60 bosons on Haldane's sphere at 2l = 18 with Gaussian repulsion

N = 60 bosons share the 19 orbitals of one Landau level on a sphere, a finite shell with l = 9. That is the value 2l = (1/3) N − 2 of the Read–Rezayi ν = 3 state. With n_m the number of pairs of angular momentum 2l − m (m even), and Haldane's pseudopotentials V_m as coefficients,
H = 0.696 n₀ + 0.347 n₂ + 0.181 n₄ + 0.1 n₆ + 0.059 n₈ + 0.037 n₁₀ + 0.025 n₁₂ + 0.019 n₁₄ + 0.016 n₁₆ + 0.014 n₁₈.
These are the rounded values for exp(−r²/8) in the n = 0 Landau level, with r the chord in magnetic lengths ℓ and radius √9. There is no neutralizing background. Bound the ground-state energy E.

Bounds are rounded outwards (lower ones down, upper ones up), and the certificate's constant down. Gaps come from the printed numbers.

The 10 numbers n_m ≥ 0 sum to 1770. Spread evenly over the pair states they give 441.66, the mean energy of all 2.1×10¹⁷ states. The occupations 7 0 0 0 0 23 0 0 0 0 0 0 0 23 0 0 0 0 7 of the L_z orbitals give E ≤ 383.88. An unrestricted condensate (0.2 s) gives E ≤ 388.91. Gaps to the best upper bound are given as shares of the 57.78 gained below that mean.

Minimizing ⟨H⟩ over mean n_m, under conditions that every state obeys, bounds E from below. The rank-k density multipole has the square G_k = 60 + 2 Σ R_k(m) n_m ≥ 0, where the 6j symbol in R_k(m) = 19(−1)^m{9 9 18−m; 9 9 k} makes it a polynomial in x = (18 − m)(19 − m)/180 − 1: R₁ = x, R₂ = (180 x² + x − 60)/119.
With G₁ alone, the minimum 232.62 has n₄ = 2060/3 and n₆ = 3250/3, where R₁ ≈ 0.167, −0.133 and G₁ = 0. Dually, with rounded multipliers, every V_m ≥ 0.1360 + 0.2700 R₁, and Σ R_k n_m ≥ −30, so E ≥ 1770·0.1360 − 30·0.2700 ≥ 232.62.
With G₁ and G₂ alone, the minimum 329.97 has n₂ ≈ 480.95, n₄ ≈ 868.48 and n₁₈ ≈ 420.57, where R₂ ≈ −0.105, −0.461, 1.000 and G₁ = G₂ = 0. Dually, again with rounded multipliers, every V_m ≥ 0.1945 + 0.3287 R₁ + 0.1482 R₂, so E ≥ 1770·0.1945 − 30·0.4769 ≥ 329.95.
With G₁, …, G₃ alone, the minimum 364.54 has n₀ ≈ 49.51, n₂ ≈ 857.94, n₈ ≈ 21.13 and n₁₀ ≈ 841.41, where R₃ ≈ 0.530, −0.440, 0.440, 0.371 and G₁ = G₂ = G₃ = 0.
With G₁, …, G₄ alone, the minimum 370.75 has n₀ ≈ 142.91, n₂ ≈ 626.12, n₆ ≈ 70.04, n₈ ≈ 755.41 and n₁₈ ≈ 175.53, where R₄ ≈ 0.346, −0.357, 0.332, −0.072, 1.000 and G₁ = G₂ = G₃ = G₄ = 0.
Each row gives the bound, and the multipole that its minimum violates most, both from unrounded n_m.
conditions | E ≥ | gap | worst multipole | time
G_k, k ≤ 1 | 232.62 | 262% | G₂ = −1609 | <1 ms
G_k, k ≤ 2 | 329.97 | 93% | G₃ = −1650 | <1 ms
G_k, k ≤ 3 | 364.54 | 33% | G₄ = −1212 | <1 ms
G_k, k ≤ 4 | 370.75 | 23% | G₅ = −774 | <1 ms
G_k, k ≤ 5 | 371.03 | 22% | G₉ = −115 | <1 ms
G_k, k ≤ 6 | 371.03 | 22% | G₉ = −115 | <1 ms
G_k, k ≤ 8 | 371.03 | 22% | G₉ = −115 | 1 ms
G_k, k ≤ 10 | 371.04 | 22% | all ≥ 0 | 1 ms
Onsager's choice, subtracting the potential's own multipole expansion, gives 370.42 (gap 23%).

A rounded certificate for the full linear program subtracts
0.1714 G₁ + 0.0918 G₂ + 0.0282 G₃ + 0.0055 G₄ + 0.0005 G₅ + 0.0001 G₉
from H, leaving the constant −17.850000 and pair energies ≥ 0.219650. So E ≥ 1770·0.219650 − 17.850000 ≥ 370.93. The best trial state's excess of 12.95 over that sits, by unrounded values, in G₁ (52%), G₂ (35%) and G₃ (9%), with the other 4% in smaller terms. The unrounded certificate, which isn't printed, proves the stronger 371.04.

In all, 371.04 ≤ E ≤ 383.88, with the lower bound from the unrounded certificate.

The mean n_m at each optimum, and the structure factor from all the unrounded n_m (uncertified):
m | x | spread evenly | linear program | best trial
0 | 0.90 | 344.68 | 173.14 | 211.33
2 | 0.51 | 307.42 | 498.07 | 418.59
4 | 0.17 | 270.16 | 76.90 | 240.74
6 | −0.13 | 232.89 | 475.09 | 223.74
8 | −0.39 | 195.63 | 0 | 201.68
10 | −0.60 | 158.37 | 297.85 | 249.05
12 | −0.77 | 121.11 | 162.00 | 100.86
14 | −0.89 | 83.84 | 0 | 29.09
16 | −0.97 | 46.58 | 0 | 34.08
18 | −1.00 | 9.32 | 86.95 | 60.84
G_k/60 for k = 1, …, 12, linear program: 0, 0, 0, 0, 0, 5.19, 3.94, 15.89, 0, 0.48, 0.37, 10.27.
Best trial: 0.65, 0.81, 0.72, 0.91, 0.97, 7.74, 1.99, 7.91, 3.16, 5.05, 2.43, 5.94.

Adding ⟨H⟩ ≤ 383.88 and extremizing each quantity proves that every ground state has 168.31 ≤ ⟨n₀⟩ ≤ 342.76, ⟨n₂⟩ ≤ 547.27, ⟨G₈⟩ ≤ 961.00 and G₁ ≤ 74.9. As L(L + 1) = 90 G₁, its angular momentum is L ≤ 81, out of a possible 540.